Beyond T2 with three-electron density matrices: GeCl₂ with Ge–Cl1 at 2.6 Å, (8e, 7o)

The model geometry is C2v, with these bond lengths in Å: each Ge–Cl 2.19. Angle: Cl1–Ge–Cl2 100°. From there Ge–Cl1 is set to 2.6 Å, the pieces moving rigidly. H is the Coulomb Hamiltonian of 8 electrons in the 7 natural orbitals of a ¹A′ CASSCF/cc-pVDZ solution, with 29 inner orbitals (22 a′, 7 a″) kept full. This finite model is defined by its integrals in double precision, and its lower bounds say nothing about the continuum.

Orbitals (Cs labels; main atomic weights):
1 (a″): Cl2 3pπ
2 (a′): σ(Ge–Cl2); Cl2 3p 67%, Ge 4s 18%
3 (a′): σ(Ge–Cl1); Cl1 3p 64%, Ge 4p 17%
4 (a′): σ*(Ge–Cl); Ge 4s 59%, Ge 4p 25%
5 (a″): Ge 4pπ
6 (a′): σ*(Ge–Cl1); Ge 4p 64%, Cl1 3p 21%
7 (a′): σ*(Ge–Cl2); Ge 4p 59%, Cl2 3p 20%, non-valence 11%

The determinant Φ with occupations |2222000⟩ lies at −2994.4044 hartree. E is H's lowest singlet eigenvalue, in millihartree (mEh) from there, and −E will be called the correlation energy. How much of the gap that the two-electron conditions leave do the four three-electron conditions close, and which of them matter?

Energy bounds are rounded outwards (lower ones down, upper ones up). The gaps and percentages that follow come from the printed numbers.

⟨H⟩ is linear in the one- and two-electron density matrices (the moments), so its minimum under conditions that every state obeys is a lower bound, here certified in interval arithmetic. The minimizing moments are called the optimum. With annihilators a, occupations n = a†a and their total N, ⟨B†B⟩ ≥ 0 for any linear combination B of monomials aa (D), a†a† (Q) or a†a (G). For aaa (T1) or a†aa (T2), the three-electron terms cancel in ⟨B†B + BB†⟩ ≥ 0. The moments are spin-invariant, and obey the sum rules ⟨X(N − 8)⟩ = ⟨XS_z⟩ = 0 for X = 1 or a†a.

Full CI (260 ¹A′ functions) gives a state Ψ with the leading weights |2222000⟩ 0.942, |2220200⟩ 0.020, |2202020⟩ 0.0094, |2220020⟩ 0.0047, |2022002⟩ 0.0043, |2211020⟩ 0.0031. Ψ proves E ≤ −47.8160 and is numerically exact, so a lower bound's gap to that is its own slack. With two-electron moments alone:
conditions | E ≥ | gap | gap over −E | seconds
DQG | −52.26 | 4.444 | 9.3% | 0.2
DQG+T1 | −49.421 | 1.605 | 3.4% | 0.4
DQG+T1+T2 | −47.8906 | 0.0746 | 0.16% | 2.6

T1 and T2 each ask only that a sum of two squares be positive. With three-electron moments as further unknowns, each square can be held positive alone: ⟨B†B⟩ ≥ 0 for B of type aaa (D3) and a†a†a† (Q3), which add up to T1, and a†aa (E3) and a†a†a (F3), which add up to T2. The sum rules, now also with X = a†a†aa, tie the 56 electron triples to the 28 pairs. The unknowns grow from 365 to 3,903, and the new conditions are matrices of these sizes, by spatial symmetry.
operators | a′ | a″
D3, Q3, spin 1/2 | 60 | 52
D3, Q3, spin 3/2 | 15 | 20
E3, F3, spin 1/2 | 185 | 158
E3, F3, spin 3/2 | 75 | 72

Each line below adds some of them to DQG+T1+T2. An eigenvalue is the least value of a condition's mean square over B with coefficients of norm 1, and the last column has those below −10⁻⁵ of the conditions left out, at the optimum found. That optimum is uncertified. Its three-electron moments do not enter ⟨H⟩ and need not be unique, so one violated inequality can sometimes be mended at no cost, even where the whole condition cannot.
added | E ≥ | gap over −E | share of the DQG+T1+T2 gap closed | seconds | eigenvalues
D3 and Q3 | −47.8884 | 0.15% | 2.9% | 57 | E3 −0.00076, F3 −0.00099
E3 | −47.8569 | 0.086% | 45% | 63 | Q3 −0.00062, F3 −0.00081
F3 | −47.8336 | 0.037% | 76% | 52 | D3 −0.00013, E3 −0.00032
E3 and F3 | −47.8205 | 0.0094% | 94% | 64 | –
all four | −47.8201 | 0.0086% | 95% | 75 | –

With D3 and Q3, the optimum violates F3, for example on orbitals 4 [σ*(Ge–Cl)], 6 [σ*(Ge–Cl1)] and 7 [σ*(Ge–Cl2)]. Take B₁ = a†₄↑a†₇↑a₇↓ and B₂ = a†₄↑a†₆↑a₆↓.
rounded mean of | Ψ | optimum
B₁†B₁ = (1−n₄↑)(1−n₇↑)n₇↓ = n₇↓ − n₄↑n₇↓ − n₇↑n₇↓ + n₄↑n₇↑n₇↓ | 0.00017 | 0.00008
B₂†B₂ = (1−n₄↑)(1−n₆↑)n₆↓ | 0.00012 | 0.00001
B₁†B₂ = (1−n₄↑)a†₆↑a†₇↓a₇↑a₆↓ | −0.00012 | −0.00013
In the last column the cross term's size exceeds the Cauchy–Schwarz limit √(0.00008×0.00001) = 0.00003. For B = B₁ + B₂, ⟨B†B⟩ = 0.00008 + 0.00001 − 2×0.00013 = −0.00017, against 0.00005 in Ψ. T2 lets this pass, because the optimum's ⟨BB†⟩ is about 0.0026, which makes up for it. Imposing this 2×2 block alone gains next to nothing.

With E3, the optimum violates F3, for example on orbitals 1 [Cl2 3pπ], 2 [σ(Ge–Cl2)], 3 [σ(Ge–Cl1)], 4 [σ*(Ge–Cl)], 5 [Ge 4pπ] and 7 [σ*(Ge–Cl2)]. Take B₁ = a†₅↑a†₇↑a₃↓, B₂ = a†₁↑a†₂↑a₃↓ and B₃ = a†₃↑a†₄↑a₁↓.
rounded mean of | Ψ | optimum
B₁†B₁ = n₃↓(1−n₅↑)(1−n₇↑) = n₃↓ − n₃↓n₅↑ − n₃↓n₇↑ + n₃↓n₅↑n₇↑ | 0.95021 | 0.95001
B₂†B₂ = (1−n₁↑)(1−n₂↑)n₃↓ | 0.00076 | 0.00080
B₃†B₃ = n₁↓(1−n₃↑)(1−n₄↑) | 0.00046 | 0.00040
B₁†B₂ = n₃↓a†₁↑a†₂↑a₇↑a₅↑ | 0.02405 | 0.02409
B₁†B₃ = a†₃↓a₇↑a₅↑a†₃↑a†₄↑a₁↓ = −a†₃↑a†₃↓a†₄↑a₇↑a₅↑a₁↓ | −0.00002 | −0.00004
B₂†B₃ = a†₃↓a₂↑a₁↑a†₃↑a†₄↑a₁↓ = a†₃↑a†₃↓a†₄↑a₂↑a₁↓a₁↑ | −0.00001 | −0.00037
For B = B₁ − 31B₂ − 23B₃, the last column gives ⟨B†B⟩ = 0.95001 + 961×0.00080 + 529×0.00040 − 62×0.02409 + 46×0.00004 − 1426×0.00037 = −0.08895, against 0.41947 in Ψ. T2 lets this pass, because the optimum's ⟨BB†⟩ is about 15, which makes up for it. Imposing this 3×3 block alone gains next to nothing.

The optima can be compared with Ψ. In this selection, n with no arrow counts both spins, and S is an orbital's spin.
rounded mean of | Ψ | all four | DQG+T1+T2 | DQG
n₁ | 1.992 | 1.992 | 1.992 | 1.988
n₂ | 1.982 | 1.982 | 1.982 | 1.979
n₃ | 1.970 | 1.970 | 1.970 | 1.965
n₄ | 1.937 | 1.937 | 1.936 | 1.928
n₅ | 0.055 | 0.055 | 0.056 | 0.069
n₆ | 0.039 | 0.039 | 0.039 | 0.043
n₇ | 0.024 | 0.024 | 0.024 | 0.027
a†₅↑a†₅↓a₄↓a₄↑ | −0.139 | −0.139 | −0.140 | −0.153
a†₆↑a†₆↓a₃↓a₃↑ | −0.098 | −0.098 | −0.098 | −0.105
a†₆↑a†₆↓a₄↓a₄↑ | −0.067 | −0.067 | −0.067 | −0.072
S₁·S₅ | −0.005 | −0.005 | −0.005 | −0.006
S₃·S₄ | −0.005 | −0.005 | −0.005 | −0.004

So −47.8201 ≤ E ≤ −47.8160. The three-electron conditions divide the gap by about 0.0746/0.0041 = 18, for 29 times the run time.